Metropolis dynamics of the ferromagnetic Ising chain in a field

Each site of an infinite chain has a spin + or −. A configuration's weight has a factor 4 for each pair of equal neighbours and 6 for each + spin. Each site flips at the rate min(1, new weight/old weight). Bound the generator's gap Δ in equilibrium.

All bounds are rounded outwards (lower ones down, upper ones up), and the certificate's g − Σa is rounded down. The percentage width comes from the printed bounds, as does the percentage after “at least”, which is rounded down.

Minus the generator is H = Σhᵢ, where hᵢ flips site i (the dot), and is a projector times the sum g of its two rates:
context | + → − | − → + | g
+·+ | 1/96 | 1 | 97/96
+·− −·+ | 1/6 | 1 | 7/6
−·− | 1 | 3/8 | 11/8

Path coupling gives Δ ≥ κ if a one-site difference between two copies always heals faster, by κ, than it spreads. It spreads to a neighbour at the difference of that neighbour's two flip rates. The worst contexts, one for each net rate:
context | healing rate | spreading rates at offsets −1,1 | net
+−·+− | 7/6 | 0, 5/6 | 1/3
−−·−− | 11/8 | 5/8, 5/8 | 1/8
++·+− | 97/96 | 5/32, 5/6 | 1/48
−+·−− | 7/6 | 5/6, 5/8 | −7/24
−+·+− | 97/96 | 5/6, 5/6 | −21/32
So it fails.

On 2 free sites (in parentheses) between fixed ones, the nonzero blocks of H are
+(++,+−,−+,−−)+: [[2,−1,−1,0], [−96,112,0,−16], [−96,0,112,−16], [0,−96,−96,192]]/96, characteristic polynomial x(6x − 7)(288x² − 918x + 589), eigenvalues 0, 0.890, 7/6, 2.30
+(++,+−,−+,−−)− (and 1 more with this spectrum): [[17,−16,−1,0], [−96,112,0,−16], [−96,0,192,−96], [0,−96,−36,132]]/96, characteristic polynomial x(4608x³ − 21744x² + 31210x − 13533), eigenvalues 0, 0.824, 1.47, 2.43
−(++,+−,−+,−−)−: [[8,−4,−4,0], [−24,48,0,−24], [−24,0,48,−24], [0,−9,−9,18]]/24, characteristic polynomial x(x − 2)(12x² − 37x + 16), eigenvalues 0, (37 − √601)/24, 2, (37 + √601)/24

On 3 free sites, the slowest blocks of H are
+(+++,++−,+−+,+−−,−++,−+−,−−+,−−−)− (and 1 more with this spectrum): [[18,−16,−1,0,−1,0,0,0], [−96,113,0,−16,0,−1,0,0], [−96,0,208,−96,0,0,−16,0], [0,−96,−36,148,0,0,0,−16], [−96,0,0,0,128,−16,−16,0], [0,−96,0,0,−96,288,0,−96], [0,0,−96,0,−96,0,288,−96], [0,0,0,−96,0,−36,−36,168]]/96, eigenvalues 0, 0.722, 1.08, 1.44, 1.72, …
−(+++,++−,+−+,+−−,−++,−+−,−−+,−−−)−: [[33,−16,−1,0,−16,0,0,0], [−96,128,0,−16,0,−16,0,0], [−96,0,288,−96,0,0,−96,0], [0,−96,−36,228,0,0,0,−96], [−96,0,0,0,128,−16,−16,0], [0,−96,0,0,−96,288,0,−96], [0,0,−36,0,−96,0,228,−96], [0,0,0,−36,0,−36,−36,108]]/96, eigenvalues 0, 0.482, (89 − √1009)/48, 1.49, 2.10, …

A short certificate, checked exactly, is M = {h₁,h₂} + ΣᵢΣ_P aᵢ(P) g(P) Pᵢ ≥ 0, where h = Σg(P) P, with one projector P for each context:
context | g | a₁, a₂ | g − Σa
+·+ | 97/96 | 0.38, 0.39 | 0.240
+·− | 7/6 | 0.02, 0.9 | 0.246
−·+ | 7/6 | 0.9, 0.02 | 0.246
−·− | 11/8 | 0.6, 0.53 | 0.245
The anticommutators have total weight 1 at distance 1, as in H², and farther terms commute and have products ≥ 0. So the translates of M add up to at most H² − 0.240H, and Δ ≥ 0.240.

The transfer matrix on +, − is [[24,1], [6,4]]. From x² − 28x + 90 = 0 its top eigenvalue is 14 + √106, with left vector (1, 0.04927) and right (1, 0.2956). Unrounded, these give P(++) = 0.9736, P(+−) = 0.0120, P(−+) = 0.0120, P(−−) = 0.0024.

Upper bounds. A test function Σₓe^(ikx)uₓ gives Δ ≤ f/S, its Dirichlet form over its variance, per site. Below, [w] is 1 where the string w occurs and 0 elsewhere. For u = spin at k = 0, f sums probability × rate × |change|² over one direction of each move that contributes: +(−→+) 0.0120 × 1 × 4; −(−→+)+ 0.00197 × 1 × 4; −(−→+)− 0.000389 × 3/8 × 4. S is the Fourier sum of the covariances at all distances, and both come from unrounded values. The best few distinct bounds from each length of string, with k the best multiple of π/2 or π/3 for each u:
u | mean | covariance at distance 0, 1, … | k | S | f | Δ ≤
spin | 0.971 | 0.0566, 0.00863, 0.00132 | 0 | 0.0770 | 0.0565 | 0.734
[++] | 0.974 | 0.0257, 0.0138, 0.00211 | 0 | 0.05824 | 0.04402 | 0.756
[+−] | 0.0120 | 0.0118, −0.000144, −0.0000219 | 0 | 0.011510 | 0.010165 | 0.884
[+++] | 0.962 | 0.0367, 0.0250, 0.0135 | 0 | 0.1186 | 0.09285 | 0.783
[++−] | 0.0118 | 0.0117, −0.000140, −0.000140 | 0 | 0.0111 | 0.00983 | 0.886
[++++] | 0.950 | 0.0474, 0.0359, 0.0244, 0.0131 | 0 | 0.19900 | 0.15957 | 0.802
Optimizing u on 2, 3, 4, 7, 9 sites (2, 4, 8, 64, 256 parameters, 0.6 s) gives Δ ≤ 0.7324, 0.72781, 0.72716, 0.727058, 0.727058 at k = 0.

Lower bounds. Let εₘ be the least nonzero level of m consecutive terms with the worst fixed boundary. Terms more than 1 apart commute, so their products are ≥ 0, and ‖h‖ ≤ 11/8. Squaring the block and adding its translates, as Knabe did, then gives Δ ≥ (mεₘ − 11/8)/(m − 1). Gosset and Mozgunov's weights j(m + 1 − j) on the terms give (75/77)(ε₈ − 11/120) at m = 8. More flexibly, a semidefinite program makes Σᵢⱼhᵢhⱼ/(m − |i − j|) − γΣhᵢ/m + Y⊗1 − 1⊗Y ≥ 0 on the block, where Y acts on the excited states of m − 1 terms, within each class of strings that they connect. Over all translates Y cancels and only distant products are missing, so H² ≥ γH and Δ ≥ γ.
m | largest matrix | εₘ ≥ | that boundary | Knabe | Gosset–Mozgunov | unknowns in Y | γ | seconds
2 | 4 | 0.5201 | −…− | none | none | 4 | 0.249 | 0.03
3 | 8 | 0.4818 | −…− | 0.0352 | 0.0962 | 24 | 0.616 | 0.02
4 | 16 | 0.5377 | −…− | 0.2586 | 0.312 | 112 | 0.7192 | 0.05
5 | 32 | 0.5976 | −…− | 0.403 | 0.438 | 480 | 0.72666 | 0.2
6 | 64 | 0.6367 | −…− | 0.489 | 0.507 | 1984 | 0.727022 | 3
7 | 128 | 0.6559 | −…− | 0.536 | 0.541 | – | not run | 0.04
8 | 256 | 0.6648 | −…− | 0.563 | 0.558 | – | not run | 0.1

What mattered at m = 6. Each version of that inequality is limited by a worst block state (uncertified), whose products at distance 0, 1, … add up to about the best γ, in units of its energy. With Y = 0 it has 8, 21, 21, 21, 21, 8% of its energy on successive terms, whereas Y forces equal shares.
version | % of its energy in the leading contexts | products by distance | γ
Y = 0 | +·−: 32, −·+: 32, +·+: 30, −·−: 6 | 1.133, −0.625, 0.037, 0.005, 0.001, ≈0 | 0.550
no products beyond distance 1 | −·−: 31, +·−: 30, −·+: 30, +·+: 9 | 1.217, −0.905 | 0.311
full | +·+: 73, +·−: 13, −·+: 13, −·−: 1 | 1.055, −0.340, 0.011, 0.001, 0.0001, ≈0 | 0.727022

So 0.727022 ≤ Δ ≤ 0.727058, a width of 0.0050% of the upper bound. The level ε₈ ≤ 0.6649, with 8, 17, 15, 10, 10, 15, 17, 8% of its energy on successive terms, lies at least 8.5% below Δ: the ends put it inside the bulk gap.